Pairing of 38 active spin-½ atoms in shells of a 2:1 prolate trap: quasi-spin bounds

Above two frozen levels, the model keeps five levels at ε = 0, 1, 2, 3, 4 (in model units), with room for Ω = 3, 3, 6, 6, 10 time-reversed pairs. All 38 spin-½ atoms are paired (seniority 0). With p_j pairs in level j, and S₊ = Σ S_j₊ creating a pair in any state,
H = 2 p₂ + 4 p₃ + 6 p₄ + 8 p₅ − G S₊S₋, G = 0.08.
Bound the lowest energy E in this sector.

Bounds are rounded outwards (lower ones down, upper ones up), and the terms that go into them to the safe side. Gaps come from the printed numbers, unless stated otherwise.

The levels are quasi-spins 3/2, 3/2, 3, 3, 5, with S_j₊S_j₋ = p_j(Ω_j − p_j + 1). The Fermi sea p = (3, 3, 6, 6, 1) gives E ≤ 74 − 0.08·(3·1 + 3·1 + 6·1 + 6·1 + 1·10) = 71.76. The total quasi-spin is ≤ 14, so its Casimir gives S₊S₋ ≤ 19·10 = 190 and E ≥ 74 − 0.08·190 = 58.8. The state φ that attains 190 fills each level to 19/28, and has energy (19/28)·146 − 15.2 ≤ 83.872.

Schur complement. The state φ draws 19 of 28 places without replacement, so its energy variance is (19·9/27)·[964/28 − (146/28)²] ≤ 45.8521. Orthogonal to φ the quasi-spin is ≤ 13, so S₊S₋ ≤ 18·9 and H ≥ 74 − 0.08·162 = 61.04. With φ's energy rounded down, the lower root of (83.8714 − E)(61.04 − E) = 45.8521 gives E ≥ 59.182.

Two-level pieces. Write H as a sum of four pieces, each with one step of the spectrum and a share of G, so that E is at least the sum of their minima. With q pairs above level k, a piece is tridiagonal in q, for two quasi-spins that Perron–Frobenius makes maximal.
k | piece | quasi-spins | q | lowest ≥
1 | 2 q − 0.0008 S₊S₋ | 3/2, 25/2 | 16 to 19 | 31.8694
2 | 2 q − 0.0008 S₊S₋ | 3, 11 | 13 to 19 | 25.8909
3 | 2 q − 0.0256 S₊S₋ | 6, 8 | 7 to 16 | 11.5733
4 | 2 q − 0.0528 S₊S₋ | 9, 5 | 1 to 10 | −0.7664
Piece 1 has diagonal (31.8696, 33.8744, 35.8824, 37.8936) and off-diagonal −0.0008·(√459, 24, √399). Shifted by −31.8694, its pivots are 0.000200, 0.536, 4.01, 6.0 > 0.
Piece 2 has diagonal (25.8912, 27.8912, 29.8944, 31.9008, 33.9104, 35.9232, 37.9392) and off-diagonal −0.0008·(√756, √1200, √1344, √1224, 30, √456). Shifted by −25.8909, its pivots are 0.000300, 0.388, 4.00, 6.01, 8.02, 10.0, 12 > 0.
Summing all four, E ≥ 68.567.

Barta. No off-diagonal element of H is positive, so E is at least the least local energy Hψ/ψ of any ψ > 0. With the amplitude Π x_j^p_j on each placement of the 19 pairs, Hψ/ψ = Σ 2ε_j p_j − G[19 + (Σ p_j/x_j)(Σ (Ω_j − p_j) x_j)]. For x = 1, 0.7624, 0.5262, 0.3475, 0.1215, the five lowest of the 438 fillings p and the highest are
(3, 3, 6, 6, 1): 74 − 0.08·(19 + 43.8341·1.0935) ≥ 68.645
(3, 3, 3, 0, 10): 98 − 0.08·(19 + 94.94073·3.6636) ≥ 68.654
(3, 0, 6, 0, 10): 104 − 0.08·(19 + 96.7071·4.3722) ≥ 68.654
(0, 0, 6, 3, 10): 122 − 0.08·(19 + 102.3402·6.3297) ≥ 68.657
(0, 0, 3, 6, 10): 128 − 0.08·(19 + 105.272·6.8658) ≥ 68.657
(0, 2, 6, 6, 5): 104 − 0.08·(19 + 72.4443·4.3699) ≥ 77.154
So E ≥ 68.645.

Cauchy–Schwarz. Here the hole ordering S₊S₋ = S₋S₊ + 10 does better. With weights w = 0.0325, 0.0445, 0.1415, 0.2549, 0.5266 of sum 1, S₋S₊ ≤ Σ S_j₋S_j₊/w_j, so H ≥ Σ f_j(p_j) − 0.8 with convex f_j:
f₁ = −(0.08/0.0325)(p + 1)(3 − p), increments −2.462, 2.462, 7.385
f₂ = 2 p − (0.08/0.0445)(p + 1)(3 − p), increments 0.202, 3.798, 7.393
f₃ = 4 p − (0.08/0.1415)(p + 1)(6 − p), increments 1.739, 2.869, 4.000, 5.131, 6.261, 7.392
f₄ = 6 p − (0.08/0.2549)(p + 1)(6 − p), increments 4.745, 5.372, 6.000, 6.628, 7.255, 7.883
f₅ = 8 p − (0.08/0.5266)(p + 1)(10 − p), increments 6.785, 7.088, 7.392, 7.696, …, 9.519
The 19 smallest increments end at 7.392 (next: 7.393) and give p = (3, 2, 6, 5, 3), so E ≥ 0 − 1.3933 + 24 + 28.1169 + 19.7462 − 0.8 ≥ 69.669.

The projected BCS state (S₁₊ + 0.74 S₂₊ + 0.48 S₃₊ + 0.23 S₄₊ + 0.057 S₅₊)¹⁹|0⟩/19! has a squared norm of about 8.24×10⁻¹⁴, the t¹⁹ coefficient of (1 + t)³ (1 + 0.5476 t)³ (1 + 0.2304 t)⁶ (1 + 0.0529 t)⁶ (1 + 0.003249 t)¹⁰. It has ⟨p⟩ ≈ 2.97, 2.95, 5.78, 5.11, 2.19 and, from unrounded values, Σ 2ε_j⟨p_j⟩ ≤ 77.17293 and ⟨S₊S₋⟩ ≥ 87.10278, so E ≤ 77.17293 − 0.08·87.10278 ≤ 70.2048. Barta's least and greatest local energies Hψ/ψ for a converged ψ > 0 (438 components, 30 ms) give 70.1782 ≤ E ≤ 70.1783, with ⟨p⟩ ≈ 2.97, 2.95, 5.78, 5.11, 2.18. That upper bound is a gain of 1.5817 on the sea, of which this projected state misses 1.7%.

The column G = 0.08 gives the gap from each lower bound above to 70.1783, as a share of that gain. The other two use their own gains, and retuned, unrounded bounds.
method | G = 0.02 | G = 0.08 | G = 0.32 | time
Casimir | 6966% | 719% | 65% | <1 ms
Schur | 9552% | 695% | 44% | <1 ms
two-level pieces | 89% | 102% | 6.8% | 0.2 s
Barta | 328% | 97% | 4.1% | 90 ms
Cauchy–Schwarz | 0.28% | 32% | 25% | 80 ms